Frustrating spins 1 on a pair of butterflies linked at the wing tips

All 8 sites have spin s = 1. H = Σ J Sᵢ·Sⱼ over 12 bonds:
J = 2 on 3–7, 4–8
J = 1 on 1–2, 2–3, 2–4, 5–7, 5–8, 6–7, 6–8
J = x on 1–3, 1–4, 5–6
As x rises from 0, bound the first point x* at which the ground state's total spin changes.

Bounds are rounded outwards (lower ones down, upper ones up), and the intercepts and slopes of the states' lines are rounded up. Percentages come from the printed bounds.

Write H = A + xB. For x ≤ 0, Lieb–Mattis applies to the sublattices {1,3,4,5,6} and {2,7,8}, of spins 5×1 = 5 and 3×1 = 3, so S = 2. Let E be the lowest energy with S = 2, and F that of the other 8 sectors. Certified diagonalization (<0.1 s) gives, at x = 0:
S | multiplets | energy ≥ | slope ⟨B⟩ ≤
0 | 91 | −12.625 | −0.259
1 | 232 | −13.693 | 1.034
2 | 280 | −14.500 | 2.708
3 | 238 | −12.391 | 2.611
4 | 154 | −9.515 | 2.443
5 | 76 | −5.733 | 2.447
The 3 sectors left out have energy ≥ −1.141.

Split B into solvable pieces, with S(…) summing spins:
  S₁·S(3,4) ≥ −1×(2 + 1) = −3
  S₅·S₆ ≥ −1×(1 + 1) = −2
So B ≥ −3 − 2 = −5. By Weyl, F ≥ −13.693 − 5x while E's state at x = 0 gives E ≤ −14.499 + 2.708x, so x* ≥ 0.806/7.708 ≥ 0.104.

E and F are concave, so they lie above their chords and below their states' lines ⟨A⟩ + x⟨B⟩. The spin holds while one of E's lines is under F's chords, and has changed once one of F's lines is under E's chords. A coarse scan first finds the spin changed at x = 0.5, so start there.
x = 0.5: E ≥ −13.191 with line −14.436 + 2.492x, and F ≥ −13.407 (S = 1) with line −13.514 + 0.218x.
  −14.436 + 2.492x minus F's chord is −0.743 at 0 and 0.217 at 0.5, so x* ≥ 0.5×0.743/0.96 ≥ 0.386.
  −13.514 + 0.218x minus E's chord is 0.986 at 0 and −0.214 at 0.5, so x* ≤ 0.5×0.986/1.2 ≤ 0.411.
x = 0.4: E ≥ −13.4432 with line −14.4654 + 2.5558x, and F ≥ −13.4337 (S = 1) with line −13.566 + 0.3311x.
  [0, 0.4] is safe: at worst, at 0.4, −13.443 < −13.434.
  −14.4654 + 2.5558x minus F's chord is −0.00938 at 0.4 and 0.2195 at 0.5, so x* ≥ 0.4 + 0.1×0.00938/0.22888 ≥ 0.4040.
  −13.566 + 0.3311x minus E's chord is 0.00964 at 0.4 and −0.20945 at 0.5, so x* ≤ 0.4 + 0.1×0.00964/0.21909 ≤ 0.4045.

So 0.4040 ≤ x* ≤ 0.4045. The width is 0.12% of the lower end, and Weyl's bound reached 26% of that end. To first order in x, S = 1 would cross at (−13.693 + 14.5)/(2.708 − 1.034) ≈ 0.482. Classical spins start to cant near 0.333. Further diagonalization finds a ground state with S = 1 at x = 0.406 and 0.5; S = 0 at x = 1; S = 1 at x = 1.5 and 2; S = 2 at x = 3, 5 and 10.